A Delsarte–Yudin test of a cyclic code of length 12 and dimension 4 over GF(3) as a ground state of exp(−4r²) on S²³

N = 81 classical particles lie on the unit sphere in ℝ²⁴, and r is the chord between two. The energy E sums exp(−4r²) over all 3240 pairs, and E₀ is its minimum. The candidate is the sequences of length 12 over GF(3) that obey the linear recurrence with characteristic polynomial z⁴ + z³ + 2z² + z + 1, with each symbol replaced by a vertex of an equilateral triangle centred at 0 and the whole vector normalized.

Bounds are rounded outwards (lower ones down, upper ones up). Unlike other decimals, differences from a bound (also as percentages) use its printed value.

Words that differ in w places have the inner product 1 − (1/8)w. The code is linear, and listing it gives each word's partners as 12 at w = 6, 54 at w = 8, 8 at w = 9, 6 at w = 12.

With t = x·y = 1 − r²/2, a pair has f(t) = exp(8t − 8). The zonal polynomials of S²³ are P₁ = t, P₂ = (24t² − 1)/23, P₃ = (26t³ − 3t)/23, P₄ = (728t⁴ − 156t² + 3)/575, … Decimals are calculated from unrounded values, and then rounded.
t | partners n | f | P₂ | P₃ | P₄
−1/2 | 6 | 6.1442×10⁻⁶ | 5/23 | −7/92 | 19/1150
−1/8 | 8 | 0.00012341 | −5/184 | 83/5888 | 379/294400
0 | 54 | 0.00033546 | −1/23 | 0 | 3/575
1/4 | 12 | 0.0024788 | 1/46 | −11/736 | −5/736
So E/N = ½ Σ n f = 0.024442. The candidate's structure factors S_k = 1 + Σ n P_k are S₁ = 0, S₂ = 0, S₃ = 351/736, S₄ = 9639/7360, so it's a 2-design. Any configuration's S_k are sums of squares, and for h = Σ c_k P_k,
2E/N = 81c₀ − h(1) + Σ n (f − h) + Σ_(k≥1) c_k S_k.
A bound needs h ≤ f and c₁, c₂, … ≥ 0.

Interpolating f at its own −1/2, −1/2, −1/8, −1/8, 0, 0, 1/4, 1/4 gives Newton coefficients 6.1442×10⁻⁶, 4.9154×10⁻⁵, 0.00070281, 0.0029228, 0.0096516, 0.020905, 0.049967, 0.084468, and h = 0.0011725 + 0.0084321 P₁ + 0.028927 P₂ + 0.062892 P₃ + 0.094996 P₄ + 0.10452 P₅ + 0.077645 P₆ + 0.040177 P₇. It proves E₀/N ≥ −0.1619, and misses the candidate by (c₃S₃ + c₄S₄ + c₅S₅ + c₆S₆ + c₇S₇)/2 ≈ 0.186.

In an ideal 3-design, the 80 partners would have Σt = −1, Σt² = 19/8, Σt³ = −1. Gauss quadrature puts them at the roots of 448t² + 184t − 11, that is at −0.4637, 0.053, with weights 10.14, 69.86. Let h touch f nearby. The divided differences of f at −6/13, −6/13, 1/15, 1/15 are
order 0: 8.3579×10⁻⁶, 8.3579×10⁻⁶, 0.00057183, 0.00057183
order 1: 6.6863×10⁻⁵, 0.0010668, 0.0045746
order 2: 0.001893, 0.0066411
order 3: 0.0089891
Newton's products expand as
t + 6/13 = 6/13 + P₁
(t + 6/13)² = 1033/4056 + (12/13) P₁ + (23/24) P₂
(t + 6/13)²(t − 1/15) = 1307/60840 + (451/1690) P₁ + (3841/4680) P₂ + (23/26) P₃
So h = 0.00071445 + 0.0042131 P₁ + 0.0091918 P₂ + 0.0079519 P₃. The slack f − h = (t + 6/13)²(t − 1/15)² f⁽⁴⁾(ξ)/24 is nonnegative, like every derivative of f. Hence E₀/N ≥ (81c₀ − h(1))/2 ≈ (81 × 0.00071445 − 0.022071)/2, and
0.01789 ≤ E₀/N ≤ 0.02445.

These bounds differ by 0.00656, which is 28% of the 0.0235 saved over random positions. Of the slack, 0.2% comes from t = −1/2, 4.5% from t = −1/8, 8.5% from t = 0, 57.8% from t = 1/4 and 29.0% from S₃. The candidate is not a ground state: numerical descent reaches a verified E/N ≤ 0.01981, which is below the candidate's E/N by 0.00463, or 71% of the gap. So 0.01789 ≤ E₀/N ≤ 0.01981.

Lower degrees give 0.012 (degree 1, contacts at −0.013) and 0.0149 (degree 2, contacts at −1, 0.017).